Weighted clusters for the spin-1 Heisenberg model on the bilayer square lattice, J = (1, 0.6)

Spins 1 sit on the infinite bilayer square lattice. Its 2D cell has two sites (A1, A2), and A1(1,0) is A1 shifted by (1,0) cells. Each cell's five bonds form two symmetry classes:
class 1, J₁ = 1: A1–A1(1,0), A1–A1(0,1), A2–A2(1,0), A2–A2(0,1) (in a layer, making separate nets)
class 2, J₂ = 0.6: A1–A2 (rungs, making dimers)
H = Σ J Sᵢ·Sⱼ counts each bond once, with ħ = 1. Bound the ground-state energy per site, e.

Bounds are rounded outwards (lower ones down, upper ones up), and a tiny safety margin can shift even round values. Gaps and percentages come from the printed numbers.

Let c₁, c₂ be the means of ⟨S·S⟩ over each class. Then e = 2c₁ + 0.3 c₂. Adding angular momenta shows 4c₁ ≥ −5 on a four-arm star (A1, A1(1,0), A1(−1,0), A1(0,1), A1(0,−1)) and 4c₁ + c₂ ≥ −6 on a five-arm star (A1, A2, A1(1,0), A1(−1,0), A1(0,1), A1(0,−1)). Multiplying by 0.2 and 0.3 and summing gives e ≥ −2.8000.

Any state bounds e from above. These repeat a unit along the given cell vectors, perhaps with commuting or disjoint gates on top, so that interval arithmetic can evaluate them on the infinite lattice.
optimized unit | repeated by | e ≤
four unentangled spins | (1,1) (1,−1) | −2.3 + 10⁻⁶
four spins with 10 commuting gates exp(−iθSᶻSᶻ), one a bond, in local axes | (1,1) (1,−1) | −2.5493
two 10-site clusters | (3,−1) (1,3) | −2.4649
two 10-site clusters joined by four 3-site and four 2-site gates | (3,−1) (1,3) | −2.5409

For Anderson's cluster bound, spread one cell's total couplings, 4 for c₁ and 0.6 for c₂, over the matching terms in a cluster, to make an operator W. Averaged over its symmetry copies, ⟨W⟩ = 2e in the ground state, so e ≥ λ/2 for its lowest eigenvalue λ. The weights can be tuned, and other terms added with weights that cancel over equivalent places, since neither changes that average. These are six of 31 clusters tried with tuned weights, each the best trade-off of bound and simplicity in its size range, except V, picked as a weaker contrast:
I, a class-1 bond with one of its eight neighbours: A1, A1(1,0), A2
II, A1 with four of its five neighbours: A1, A1(−1,0), A1(0,1), A1(0,−1), A2
III, A1 with its five neighbours: A1, A2, A1(1,0), A1(−1,0), A1(0,1), A1(0,−1)
IV, a square with four of its twelve neighbours: A1, A2, A2(1,0), A1(1,0), A1(−1,0), A2(−1,0), A1(0,1), A1(0,−1)
V, a class-1 square with four of its twelve neighbours: A1, A1(1,0), A1(1,1), A1(0,1), A2, A2(1,0), A2(0,1), A2(1,1)
VI, a class-2 bond with its eight neighbours: A1, A2, A1(1,0), A1(−1,0), A1(0,1), A1(0,−1), A2(1,0), A2(−1,0), A2(0,1), A2(0,−1)

The table has certified lower bounds on e, with the number of free weights in brackets. The gap is from a row's best bound to the best trial state's energy, relative to that energy's magnitude, 2.5493.
cluster | sites | bonds by class | equal weights | tuned weights | added pair terms | added four-site terms | gap | seconds
I | 3 | 1+1 | −4.0630 | none free | none free | not run | 59% | <0.1
II | 5 | 3+1 | −2.9184 | −2.9184 (1) | −2.9184 (4) | −2.9184 (5) | 14% | 0.2
III | 6 | 4+1 | −2.7738 | none free | none free | none free | 8.8% | <0.1
IV | 8 | 6+3 | −2.9482 | −2.7719 (3) | −2.7683 (14) | −2.7683 (33) | 8.6% | 1
V | 8 | 8+4 | −3.1274 | none free | none free | none free | 23% | 0.1
VI | 10 | 8+5 | −2.8514 | −2.7683 (1) | −2.7683 (2) | not run | 8.6% | 4
On IV, tuned weights close 44% of the gap from −2.9482, added pair terms 0.90% and added four-site terms none. The 6 sites of III beat the 8 of V by 0.3536.

Number the sites of III from 1 to 6. Equal weights put 1 for c₁ on 1–3, 1–4, 1–5, 1–6; 0.6 for c₂ on 1–2. For total Sᶻ = 2, 3, 4, 5, 6, W's lowest levels are −5.5475, −5.5475, −5.5475, −0.9515, 4.6000, and no other sector goes below the least of them. Interval Cholesky factorization proves W ≥ −5.5476, so e ≥ −2.7738.

The best lower bound is the table's entry for IV with added pair terms, whose certificate isn't printed. So −2.7683 ≤ e ≤ −2.5493, which is 0.2493 to 0.4683 below the unentangled state's −2.3. Quantum Monte Carlo on 968 sites at temperature 1/20 gives an uncertified −2.5977 ± 0.0007, 78% of the way from the lower bound to the upper.
uncertified mean | optimum of cluster IV | best trial state | difference × coefficient in e
c₁ | −1.2168 | −1.1216 | 0.1904
c₂ | −1.1154 | −1.0204 | 0.0285
The last column adds up to 0.2189, which differs from cluster IV's gap of 0.2190 owing to rounding.

Retuning cluster IV, without added terms, at other values of J₂ gives these bounds, beside its uncertified means:
J₂ | e ≥ | c₁ | c₂
0 | −2.5001 | −1.25 | 0.005
0.2 | −2.5762 | −1.25 | −0.86
0.4 | −2.6687 | −1.24 | −0.99
0.8 | −2.8828 | −1.21 | −1.14
1 | −3.0001 | −1.20 | −1.20
1.4 | −3.2487 | −1.18 | −1.28
Used as a trial state at another J₂, the original ground state has energy e + (0.5 c₂)(J₂ − 0.6), which can't be below that row's bound. Since e ≤ −2.5493, J₂ = 1.4 gives c₂ ≥ (−3.2487 + 2.5493)/0.4 ≥ −1.749 and J₂ = 0 gives c₂ ≤ (−2.5001 + 2.5493)/(−0.3) ≤ −0.164.